Quantum bond vibrations in a C₁₈H₁₂²⁻ skeleton with one four-membered ring, one six-membered ring and two seven-membered rings

In a Su–Schrieffer–Heeger model without Coulomb terms, 20 π electrons in all, each of spin ½, move on 18 carbon atoms, bonded along 1–2–3–4–5–6–7–8–9–10–11–1, 4–9, 6–16–15–14–13–12–7, 13–18–17–14. The one-electron matrix h has −t on each of the 21 bonds, and each t is the coordinate of its own untruncated oscillator, with the potential (t − 1)²/κ and the quantum ω. In units of an unstrained bond's hopping, κ = 1 and ω = 0.1. Enclose the ground energy E, counted from the free oscillators' zero-point energy.

Bounds are rounded outwards (lower ones down, upper ones up), and both terms of a bond's energy are rounded so as to lower it. The tables' gaps come from the printed numbers.

At t = 1, det(x + h) = x¹⁸ − 21x¹⁶ + 178x¹⁴ − 786x¹² − 4x¹¹ + 1950x¹⁰ + 42x⁹ − 2734x⁸ − 148x⁷ + 2068x⁶ + 204x⁵ − 747x⁴ − 102x³ + 97x² + 14x − 1. The occupied Hückel levels are −2.459, −2.235, −1.832, −1.526, −1.372, −1.275, −0.779, −0.487, −0.053, 0.215, which before rounding give −23.604. A Lewis structure that doubles 1–2, 3–4, 5–6, 7–12, 8–9, 10–11, 13–18, 14–17, at t = 2, gives E ≤ −8·3 = −24.

At any geometry the electrons' energy is at least −tr|X| + 2μ, with X = h − μ, and tr|X| ≤ tr(A + XA⁻¹X)/2 for every matrix A > 0. That is quadratic in the t's, so H lies above a set of softened harmonic oscillators. For μ = 0 and a diagonal A, each atom adds −A/2. A bond gains −ct², with c the mean of 1/A on its two atoms, and its ground energy is −c/(1 − κc) + (ω/2)(√(1 − κc) − 1).
A = 2.5, as in McClelland's bound, gives E ≥ −18·1.25 − 21(0.6667 + 0.0113) = −36.738. Better, take A = 2.4 on the twelve atoms with two bonds and 2.8 on the six atoms with three bonds:
six bonds of type 2–2: c = 5/12, 1 − κc = 7/12, energy −0.7143 − 0.0119
twelve bonds of type 2–3: c = 65/168, 1 − κc = 103/168, energy −0.6311 − 0.0109
three bonds of type 3–3: c = 5/14, 1 − κc = 9/14, energy −0.5556 − 0.01
So E ≥ −(12·2.4 + 6·2.8)/2 − 6·0.7262 − 12·0.642 − 3·0.5656 = −36.558.

From above, relaxing the bonds to t = 1 + κp, with p the bond order, moves the levels to −3.79, −3.40, −2.85, −2.48, −2.18, −2.07, −1.34, −0.80, −0.15, 0.23, at an elastic cost of 7.080. From the unrounded levels, that determinant gives E ≤ −30.584, and mixing in states with one phonon and one electron–hole pair gives E ≤ −30.690 (40 ms). The unrounded levels' HOMO–LUMO gap goes from 0.315 to 0.795. The tables give upper minus lower bound relative to the upper bound's gain over Hückel, here 7.086. The choice A = |X|, with μ at the Fermi level, makes the inequality exact at one geometry. At the relaxed one its diagonal is 1.97, 2.19, 1.95, 2.44, 2.06, 2.44, 2.40, 2.08, 2.42, 2.00, 2.18, 2.08, 2.29, 2.25, 2.17, 2.05, 1.98, 1.95. The first two rows are worked above, and the last bound is a separate certificate with a full matrix A.
A | E ≥ | gap
a number | −36.738 | 85%
by number of bonds | −36.558 | 83%
|X| with every t ≈ 1.56 | no bound: the oscillators are unstable | undefined
|X| at the relaxed geometry | no bound: the oscillators are unstable | undefined
optimized (0.3 s) | −31.169 | 6.8%

The optimized A leaves frequencies of 0.10 to 0.80 times ω. Against the determinant it loses 0.585, 17% of that in the potential's minimum and 83% in zero-point energy, while the phonon admixture gains 0.106. Uncertified:
bonds | Hückel p | relaxed t | mean t in the lower bound
1–2 | 0.63 | 1.63 | 1.59
1–11 | 0.56 | 1.50 | 1.55
2–3 | 0.67 | 1.70 | 1.67
3–4 | 0.48 | 1.42 | 1.46
4–5 | 0.64 | 1.71 | 1.64
4–9 | 0.47 | 1.45 | 1.42
5–6 | 0.55 | 1.50 | 1.56
6–7 | 0.49 | 1.53 | 1.47
6–16 | 0.55 | 1.56 | 1.52
7–8 | 0.51 | 1.49 | 1.54
7–12 | 0.55 | 1.52 | 1.52
8–9 | 0.68 | 1.74 | 1.67
9–10 | 0.43 | 1.34 | 1.43
10–11 | 0.74 | 1.80 | 1.70
12–13 | 0.67 | 1.73 | 1.68
13–14 | 0.23 | 1.09 | 1.19
13–18 | 0.55 | 1.56 | 1.49
14–15 | 0.65 | 1.66 | 1.61
14–17 | 0.56 | 1.60 | 1.53
15–16 | 0.64 | 1.65 | 1.66
17–18 | 0.54 | 1.59 | 1.62

one change | range of relaxed t | E ≥, relaxed A | E ≥, optimized A | E ≤ | gap
ω = 0.03 | as above | unstable | −30.822 | −30.618 | 2.9%
ω = 0.3 | as above | unstable | −32.066 | −30.863 | 17%
ω = 0.5 | as above | unstable | −32.862 | −31.003 | 25%
ω = 1 | as above | unstable | −34.616 | −31.276 | 44%
κ = 0.1 | 1.02 to 1.07 | −24.370 | −24.368 | −24.309 | 8.4%
κ = 0.2 | 1.04 to 1.15 | −25.132 | −25.127 | −25.015 | 7.9%
κ = 0.3 | 1.06 to 1.23 | −25.893 | −25.882 | −25.721 | 7.6%
κ = 1.2 | 1.08 to 1.97 | unstable | −32.713 | −32.121 | 7.0%
κ = 1.5 | 1.05 to 2.24 | unstable | −35.062 | −34.277 | 7.4%